A Schur complement for hard-core bosons on a triangle with three tails

The bonds ⟨ij⟩ are 1–2, 1–3, 1–4, 2–3, 2–5, 3–6. N bosons, at most one to a site, have H = Σ [V nᵢnⱼ − t(bᵢ†bⱼ + bⱼ†bᵢ)]. Enclose the lowest eigenvalue E₀ for
  (a) N = 4; t = 3; V = 4
  (b) N = 4; t = 1 on 1–2, 1–3, 2–3 and 3 elsewhere; V = 6
  (c) N = 4; t = 2 on 1–2, 1–3, 2–3 and 1 elsewhere; V = 6
  (d) N = 4; t = 1; V = 8

Bounds, including intermediate ones, are rounded outwards (lower ones down, upper ones up). Percentages come from the rounded numbers as printed.

(a) No off-diagonal element is positive, so by Perron–Frobenius some ground state is nonnegative and has every symmetry. Up to the site permutations (1 2 3)(4 5 6) and (1 2)(4 5), the amplitudes (with their weights) are ψ₁ on 111100 (3), ψ₂ on 110110 (3), ψ₃ on 110101 (6), ψ₄ on 100111 (3). The weight w counts the configurations that share an amplitude. H is symmetric for the squared norm Σ wψ², and ⟨H⟩ = Σ wψ(Hψ)/Σ wψ². On the amplitudes, H acts as
  (Hψ)₁ = 16ψ₁ − 6ψ₃
  (Hψ)₂ = 12ψ₂ − 6ψ₃
  (Hψ)₃ = −3ψ₁ − 3ψ₂ + 5ψ₃ − 3ψ₄
  (Hψ)₄ = −6ψ₃ − 2ψ₄

Single out ψ₄, which has the lowest diagonal entry. Call its index a, and write Hₐₖ for the coefficient of ψₖ in (Hψ)ₐ. The block Q of the other amplitudes has no positive off-diagonal element. So for any positive vector u, it exceeds the diagonal matrix of the ratios dₖ = (Qu)ₖ/uₖ by a sum of squares. Eliminating those amplitudes then proves H ≥ E, if E is below every dₖ and Σₖ HₐₖHₖₐ/(dₖ − E) ≤ Hₐₐ − E. With u = (1, …, 1) the ratios are 10, 6, −1, and E = −5.82 passes:
  18/(−1 + 5.82) ≤ 3.7345 ≤ −2 + 5.82 = 3.82.

With u = (2, 2, 5) the ratios are 1, −3, 13/5, and E = −4.53 passes:
  18/(13/5 + 4.53) ≤ 2.5246 ≤ −2 + 4.53 = 2.53.

For an upper bound, ψ = (2, 2, 6, 15) has Hψ = (−4, −12, −27, −66) and ⟨H⟩ = (−24 − 72 − 972 − 2970)/(12 + 12 + 216 + 675) = −1346/305 ≤ −4.4131. Second-order perturbation theory, Hₐₐ − Σₖ HₐₖHₖₐ/(Hₖₖ − Hₐₐ), gives −2 − 18/7 ≈ −4.571, provably too low.

Hence −4.53 ≤ E₀ ≤ −4.4131, a gap of 1.4% of the trial energy's depth below the best unsymmetrized configuration (at 4). Numerically (uncertified) E₀ ≈ −4.4190, so the lower bound has 95% of the slack.

(b) Now
  (Hψ)₁ = 24ψ₁ − 6ψ₃
  (Hψ)₂ = 18ψ₂ − 2ψ₃
  (Hψ)₃ = −3ψ₁ − ψ₂ + 11ψ₃ − 3ψ₄
  (Hψ)₄ = −6ψ₃ + 4ψ₄

Single out ψ₄. With u = (1, …, 1) the ratios are 18, 16, 7, and E = 0.91 passes:
  18/(7 − 0.91) ≤ 2.9557 ≤ 4 − 0.91 = 3.09.

With u = (1, 1, 3) the ratios are 6, 12, 29/3, and E = 1.73 passes:
  18/(29/3 − 1.73) ≤ 2.2680 ≤ 4 − 1.73 = 2.27.

For an upper bound, ψ = (2, 1, 7, 19) has Hψ = (6, 4, 13, 34) and ⟨H⟩ = (36 + 12 + 546 + 1938)/(12 + 3 + 294 + 1083) = 211/116 ≤ 1.8190. Second-order perturbation theory gives 4 − 18/7 ≈ 1.429, provably too low.

Hence 1.73 ≤ E₀ ≤ 1.8190, a gap of 2.1% of the trial energy's depth below the best unsymmetrized configuration (at 6). Numerically E₀ ≈ 1.8175, so the lower bound has 98% of the slack.

(c) Now
  (Hψ)₁ = 24ψ₁ − 2ψ₃
  (Hψ)₂ = 18ψ₂ − 4ψ₃
  (Hψ)₃ = −ψ₁ − 2ψ₂ + 10ψ₃ − ψ₄
  (Hψ)₄ = −2ψ₃ + 2ψ₄

Single out ψ₄. With u = (1, …, 1) the ratios are 22, 14, 7, and E = 1.62 passes:
  2/(7 − 1.62) ≤ 0.3718 ≤ 2 − 1.62 = 0.38.

With u = (1, 1, 2) the ratios are 20, 10, 17/2, and E = 1.7 passes:
  2/(17/2 − 1.7) ≤ 0.2942 ≤ 2 − 1.7 = 0.3.

For an upper bound, ψ = (0, 1, 3, 22) has Hψ = (−6, 6, 6, 38) and ⟨H⟩ = (18 + 108 + 2508)/(3 + 54 + 1452) = 878/503 ≤ 1.7456. Second-order perturbation theory gives 2 − 1/4 = 1.75, provably too high.

Hence 1.7 ≤ E₀ ≤ 1.7456, a gap of 1.1% of the trial energy's depth below the best unsymmetrized configuration (at 6). Numerically E₀ ≈ 1.7395, so the lower bound has 87% of the slack.

(d) Now
  (Hψ)₁ = 32ψ₁ − 2ψ₃
  (Hψ)₂ = 24ψ₂ − 2ψ₃
  (Hψ)₃ = −ψ₁ − ψ₂ + 15ψ₃ − ψ₄
  (Hψ)₄ = −2ψ₃ + 6ψ₄

Single out ψ₄. With u = (1, …, 1) the ratios are 30, 22, 13, and E = 5.72 passes:
  2/(13 − 5.72) ≤ 0.2748 ≤ 6 − 5.72 = 0.28.

With u = (1, 1, 4) the ratios are 24, 16, 29/2, and E = 5.77 passes:
  2/(29/2 − 5.77) ≤ 0.2291 ≤ 6 − 5.77 = 0.23.

For an upper bound, ψ = (0, 0, 1, 9) has Hψ = (−2, −2, 6, 52) and ⟨H⟩ = (36 + 1404)/(6 + 243) = 480/83 ≤ 5.7832. Second-order perturbation theory gives 6 − 2/9 ≈ 5.778, within the bounds.

Hence 5.77 ≤ E₀ ≤ 5.7832, a gap of 0.60% of the trial energy's depth below the best unsymmetrized configuration (at 8). Numerically E₀ ≈ 5.7786, so the lower bound has 65% of the slack.